Three charged spinless bosons on a sphere around a monopole

Three charged spinless bosons move on a continuous sphere of radius R = 0.5 bohr, pierced evenly by five flux quanta (all Landau levels, no Zeeman term). In units of R and ħ²/mR², and with kinetic momenta π, H = Σ½πᵢ² + ΣV over three pairs, with V = 0.5/r along the chord r. E is the lowest level with L = 15/2.

Bounds are rounded outwards (lower ones down, upper ones up). Gaps come from the printed numbers.

Shells l = 5/2, 7/2, 9/2, 11/2, … have energies 1.25, 4.75, 9.25, 14.75, … This symmetry first occurs in the configuration (5/2)³, and has 1, 1, 2, 2, 1, 4, 2, … multiplets at kinetic energies 3.75, 7.25, 10.75, 11.75, 14.25, 15.25, 17.25, … So r ≤ 2 gives E ≥ 3.75 + 3 × 0.25 = 4.5.

In Legendre polynomials 1/r = ΣPₖ and r = 4/3 − (4/5)P₁ − (4/21)P₂ − (4/45)P₃ − (4/77)P₄ − … By exchange symmetry and angular momentum J, that state and the first of some other symmetries have these numbers of pairs.
pair | J | ⟨1/r⟩ = ⟨P₀⟩ + ⟨P₁⟩ + … | ⟨r⟩ | L = 15/2 | L = 11/2 | L = 9/2 | L = 7/2
(5/2)², symmetric | 1 | 1 − 31/49 + 23/98 − 11/294 − 1/294 + … = 130/231 | 1800/1001 | 0 | 0 | 0 | 9/7
(5/2)², symmetric | 3 | 1 − 11/49 − 29/196 + 79/1764 + 19/1764 + … = 1105/1617 | 1.5366 | 0 | 14/9 | 13/6 | 2/3
(5/2)², symmetric | 5 | 1 + 25/49 + 25/196 + 25/1764 + 1/1764 + … = 4199/2541 | 0.89959 | 3 | 13/9 | 5/6 | 22/21
For L = 15/2, first order is 3.75 + 0.5 × (4.9575), so E ≤ 6.229. Bazley's V ≥ Π(ΠV⁻¹Π)⁻¹Π, with Π projecting on this configuration, puts 1/⟨r⟩ for ⟨1/r⟩, giving 3.75 + 0.5 × (3.3349) ≈ 5.417. The untouched levels start at 7.25, so E ≥ 5.417.

Projecting V + c on all products under a kinetic cut leaves the others above cut − 3c. For example 1/(V + 17.9) ≈ 0.0544 − 0.00134P₁ − 0.00125P₂ − 0.00117P₃ − … Against Rayleigh–Ritz there, relative to the Coulomb shift 2.24:
cut | multiplets | c | lower | upper | gap | time
10.75 | 2 | 1.5 | 5.777 | 6.036 | 12% | 7 ms
15.25 | 7 | 3 | 5.851 | 6.014 | 7.3% | 20 ms
19.75 | 16 | 4.5 | 5.883 | 6.003 | 5.4% | 30 ms
25.25 | 33 | 6.4 | 5.904 | 5.997 | 4.2% | 60 ms
33.25 | 70 | 9 | 5.922 | 5.990 | 3.0% | 0.18 s
44.25 | 146 | 12.7 | 5.935 | 5.987 | 2.3% | 0.65 s
59.75 | 294 | 17.9 | 5.944 | 5.985 | 1.8% | 9.2 s (with set-up for all rows)
At the last cut c = 0 would give 5.867. Altogether 5.944 ≤ E ≤ 5.985. In the trial state's main configurations, the projected (and trial) state has weight 0.956 (0.951) in (5/2)³, 0.041 (0.045) in (5/2)²(7/2) and 0.002 (0.002) in (5/2)(7/2)², and its pairs average P₁ ≈ 0.396 (0.391), P₂ ≈ 0.021 (0.016) and P₃ ≈ −0.027 (−0.029).

The same method encloses those other symmetries' lowest levels.
symmetry | first in | first order | lowest level | against E
L = 11/2 | (5/2)³ | 3.75 + 0.5 × (1.0630 + 2.3869) ≈ 5.475 | [5.365, 5.397] | 0.547 to 0.620 below
L = 9/2 | (5/2)³ | 3.75 + 0.5 × (1.4806 + 1.3771) ≈ 5.179 | [5.100, 5.117] | 0.827 to 0.885 below
L = 7/2 | (5/2)³ | 3.75 + 0.5 × (0.7236 + 0.4556 + 1.7312) ≈ 5.205 | [5.119, 5.142] | 0.802 to 0.866 below